Weighted cluster bounds for the extended Hubbard model of poly(isothianaphthene-1,3-diyl)

An infinite chain of C8H4S units is modelled by one π orbital on each of the sites A, B, C, D, F, G, L, M (carbon); E (sulfur). Each cell's bonds, with the far end's cell offset in brackets, are of seven types:
  α: A–B, C–D, with t = 2.6
  β: F–G, L–M, with t = 2.6
  γ: B–C, with t = 2.2
  δ: B–F, C–M, with t = 2.2
  ζ: G–L, with t = 2.2
  θ: D–A(1), with t = 2.2
  ι: A–E, D–E, with t = 1.7
Coordination numbers are 3 for A, B, C and D, and 2 for E, F, G, L and M.

  H = Σ_bonds [−t T_ij + V q_i q_j] + Σ_sites (U/2) q_i²,

with T_ij = Σ_σ (c†_iσ c_jσ + h.c.) and q_i = n_i − Z_i. Here V = 1.5 and U = 6; Z = 1 on A, B, C, D, F, G, L and M; Z = 2 on E. Energies are in eV. There are n = 10/9 electrons per site, or 10 per cell, and e is the ground-state energy per site. How well do clusters of 2 to 7 sites bound e from below?

Bounds are rounded outwards (lower ones down, upper ones up), and levels are rounded down unless marked “about”. Unless stated otherwise, gaps and percentages come from the printed numbers.

Single bonds. Sharing each site's terms equally among its bonds writes H − μ Σ q_i, with μ = 5.5, as a sum of two-site operators h.
  α, 2 per cell (1 = A, 2 = B): h = −2.6 T_12 + 1.5 q_1 q_2 + (q_1² + q_2²) − (11/6)(q_1 + q_2). Its lowest level, with two electrons, is −4.9561.
  β, 2 per cell (1 = F, 2 = G): h = −2.6 T_12 + 1.5 q_1 q_2 + 1.5(q_1² + q_2²) − 2.75(q_1 + q_2). Its lowest level, with two electrons, is −4.5039.
  γ, 1 per cell (1 = B, 2 = C): h = −2.2 T_12 + 1.5 q_1 q_2 + (q_1² + q_2²) − (11/6)(q_1 + q_2). Its lowest level, with two electrons, is −4.1571.
  δ, 2 per cell (1 = B, 2 = F): h = −2.2 T_12 + 1.5 q_1 q_2 + q_1² + 1.5 q_2² − (11/6) q_1 − 2.75 q_2. Its lowest level, with two electrons, is −4.0036.
  ζ, 1 per cell (1 = G, 2 = L): h = −2.2 T_12 + 1.5 q_1 q_2 + 1.5(q_1² + q_2²) − 2.75(q_1 + q_2). Its lowest level, with two electrons, is −3.7135.
  θ, 1 per cell (1 = D, 2 = A): the same h as γ.
  ι, 2 per cell (1 = A, 2 = E): h = −1.7 T_12 + 1.5 q_1 q_2 + q_1² + 1.5 q_2² − (11/6) q_1 − 2.75 q_2. Its lowest level, with three electrons, is −0.9932.
A cell has ⟨Σ q_i⟩ = 0, so e ≥ [2 × (−4.9561) + 2 × (−4.5039) − 4.1571 + 2 × (−4.0036) − 3.7135 − 4.1571 + 2 × (−0.9932)]/9 ≥ −4.5491.

Upper bounds come from trial states. Uncorrelated sites, filled at random so as to minimize just the on-site terms, have energy 0. A Hartree–Fock state (local spins up to 0.12, hardly any net spin) gives e ≤ −1.9794. Matrix-product states of bond dimension 16, 40 and 100 give e ≤ −2.0279, −2.0913 and −2.1141. A gap is the distance from a lower bound to −2.1141, relative to the energy 2.1141 gained over the uncorrelated sites.

Anderson's clusters. Averaging a ground state over the lattice's symmetries keeps its energy and gives equivalent terms equal means. The equivalent sites are A ~ D, B ~ C, F ~ M and G ~ L. So if a cluster operator h has the same total coefficient, for each type of term, as one cell of H − μ Σ q_i, then 9e = ⟨h⟩, which is at least the lowest level λ of h over all sectors of particle number and Sᶻ. Each bound has its own best μ, and a cluster's means refer to a mixture of the lowest states of h with the right density. Several clusters (I, II, …) may share h, and then their λ add. In equal sharing, each of them counts once for every symmetric copy that it has per cell. The table gives the lower bound on e when each total is shared equally, and when the shares are optimized. Sites are named by position, so B1 is site B of cell 1.
row | sites | shape | bonds | largest sector | equal weights | optimized | gap | seconds
(a) | B0 F0 G0; A0 B0 C0; D0 E0 A1; F0 G0 L0 | path; path; path; path | 1β 1δ; 1α 1γ; 1θ 1ι; 1β 1ζ | 9 | −3.3056 | −3.0529 | 44% | 0.3
(b) | F0 G0 L0; A0 B0 F0; D0 E0 A1; B0 C0 F0 | path; path; path; path | 1β 1ζ; 1α 1δ; 1θ 1ι; 1γ 1δ | 9 | −3.4004 | −3.1336 | 48% | 0.4
(c) | A0 B0 C0 F0; C0 D0 E0 A1; B0 F0 G0 L0 | star; star; path | 1α 1γ 1δ; 1α 1θ 1ι; 1β 1δ 1ζ | 36 | −2.7308 | −2.4932 | 18% | 0.5
(d) | A0 B0 C0 F0 G0; A0 C0 D0 E0 A1; B0 F0 G0 L0 M0 | tree; tree; path | 1α 1β 1γ 1δ; 1α 1θ 2ι; 2β 1δ 1ζ | 100 | −2.6718 | −2.3590 | 12% | 1
(e) | B0 C0 D0 E0 M0 A1; B0 C0 F0 G0 L0 M0; A0 B0 C0 D0 E0 F0 | tree; 6-ring; 5-ring, one dangling site | 1α 1γ 1δ 1θ 1ι; 2β 1γ 2δ 1ζ; 2α 1γ 1δ 2ι | 400 | −2.7007 | −2.3531 | 11% | 6
(f) | B0 C0 D0 E0 L0 M0 A1; A0 B0 D0 E0 F0 G0 L0 | tree; path | 1α 1β 1γ 1δ 1θ 1ι; 1α 1β 1δ 1ζ 2ι | 1225 | −2.6943 | −2.3940 | 13% | 10
With equal weights (e) and (f) each lose to some smaller cluster. Optimized, (c) with 4 sites beats every equal-weight row.

Number the sites as listed, from 1. Row (a) has bonds β 23, δ 12 in I, α 12, γ 23 in II, θ 13, ι 12 in III and β 12, ζ 23 in IV. In its certificate, at μ = 0.34, h is the sum over rows of the coefficient times the average of the operators.
operators | equal share | mean at equal shares (uncertified) | optimized coefficient, rounded
T_ij on β bonds, total −5.2:
  I: T_23 | 1/2 | 0.78 | −3.46
  IV: T_12 | 1/2 | 1.42 | −1.74
q_i² on A and D, total 6:
  II: q_1² | 1/3 | 0.47 | 2.17
  III: q_1² | 1/3 | 0.44 | 3.66
  III: q_3² | 1/3 | 0.40 | 0.17
q_i² on B and C, total 6:
  I: q_1² | 1/3 | 0.43 | 0.73
  II: q_2² | 1/3 | 0.48 | 5.25
  II: q_3² | 1/3 | 0.07 | 0.02
q_i² on F and M, total 6:
  I: q_2² | 1/2 | 0.45 | 6.18
  IV: q_1² | 1/2 | 0.28 | −0.18
q_i² on G and L, total 6:
  I: q_3² | 1/3 | 0.12 | 0.09
  IV: q_2² | 1/3 | 0.41 | 4.84
  IV: q_3² | 1/3 | 0.26 | 1.07
q_i q_j on β bonds, total 3:
  I: q_2 q_3 | 1/2 | −0.08 | 1.8
  IV: q_1 q_2 | 1/2 | −0.22 | 1.2
q_i on A and D, total −0.68:
  II: q_1 | 1/3 | 0.00 | −1.75
  III: q_1 | 1/3 | 0.01 | −0.21
  III: q_3 | 1/3 | 0.26 | 1.28
q_i on B and C, total −0.68:
  I: q_1 | 1/3 | −0.04 | 0.05
  II: q_2 | 1/3 | 0.00 | −1
  II: q_3 | 1/3 | 0.00 | 0.27
q_i on F and M, total −0.68:
  I: q_2 | 1/2 | 0.05 | −0.68
  IV: q_1 | 1/2 | 0.07 | 0
q_i on G and L, total −0.68:
  I: q_3 | 1/3 | −0.01 | −0.15
  IV: q_2 | 1/3 | −0.02 | −0.42
  IV: q_3 | 1/3 | 0.03 | −0.11
The terms that leave no choice add −4.4 T_12 + 3 q_1 q_2 on I; −5.2 T_12 − 2.2 T_23 + 3 q_1 q_2 + 1.5 q_2 q_3 on II; −2.2 T_13 − 3.4 T_12 + 3 q_2² + 1.5 q_1 q_3 + 3 q_1 q_2 − 0.34 q_2 on III; −2.2 T_23 + 1.5 q_2 q_3 on IV.
With 0, 1, 2, … electrons the lowest levels are about 12.58, −1.85, −9.231, −9.234, −9.234, −2.33, 11.02 on I; 14.42, −0.20, −9.267, −9.270, −9.268, −2.81, 9.46 on II; 22.94, 7.51, −3.47, −5.134, −5.135, −1.09, 6.40 on III; 8.96, −0.13, −3.842, −3.837, −3.837, −0.45, 7.90 on IV. The proved minima give e ≥ [−9.2345 − 9.2704 − 5.1346 − 3.8420]/9 = −3.0535. A separate certificate, not shown, has less rounded coefficients, and its own minima over all particle numbers give −3.0529. Equal weights let ⟨T_12⟩ in IV exceed ⟨T_23⟩ in I by 0.64, and the optimum brings both to about 1.16.

Reweighting (a) gains 0.2527, or 21% of its gap at equal weights. By the unrounded bounds of separate runs, reweighting only q_i² gives 75% of that gain, only T_ij gives 11%, only q_i gives 9% and only q_i q_j gives 7%. Reweighting all but q_i² gives 19%, all but T_ij gives 94%, all but q_i gives 87% and all but q_i q_j gives over 99%.

The gap 0.9388 of (a) splits among the terms of H by the difference of their uncertified means:
term | coefficient per site | mean in the bound | in the best trial state | part of the gap
T_ij on α bonds | −26/45 | 1.8154 | 1.3207 | 0.2858
T_ij on β bonds | −26/45 | 1.1588 | 1.5702 | −0.2377
T_ij on γ bonds | −11/45 | 0.7214 | 0.8540 | −0.0324
T_ij on δ bonds | −22/45 | 1.5870 | 0.8299 | 0.3701
T_ij on ζ bonds | −11/45 | 1.4731 | 0.8497 | 0.1524
T_ij on θ bonds | −11/45 | 1.6807 | 0.7738 | 0.2217
T_ij on ι bonds | −17/45 | 0.9281 | 0.7232 | 0.0774
q_i² on A and D | 2/3 | 0.4210 | 0.3862 | −0.0232
q_i² on F and M | 2/3 | 0.4164 | 0.3588 | −0.0384
q_i² on G and L | 2/3 | 0.3390 | 0.3625 | 0.0157
q_i q_j on α bonds | 1/3 | −0.3539 | −0.1842 | 0.0566
q_i q_j on β bonds | 1/3 | −0.1558 | −0.2392 | −0.0278
q_i q_j on δ bonds | 1/3 | −0.2789 | −0.0966 | 0.0608
q_i q_j on ζ bonds | 1/6 | −0.2060 | −0.0971 | 0.0182
q_i q_j on θ bonds | 1/6 | −0.2898 | −0.0860 | 0.0340
q_i q_j on ι bonds | 1/3 | −0.1408 | −0.0852 | 0.0185
Three smaller terms, not listed, make up −0.0129.

Result: −2.3531 ≤ e ≤ −2.1141 eV, a gap of 11%. The lower bound comes from row (e), by a separate certificate that is not shown. The best mean-field energy found, −1.9794, is too high by 0.1347 to 0.3737.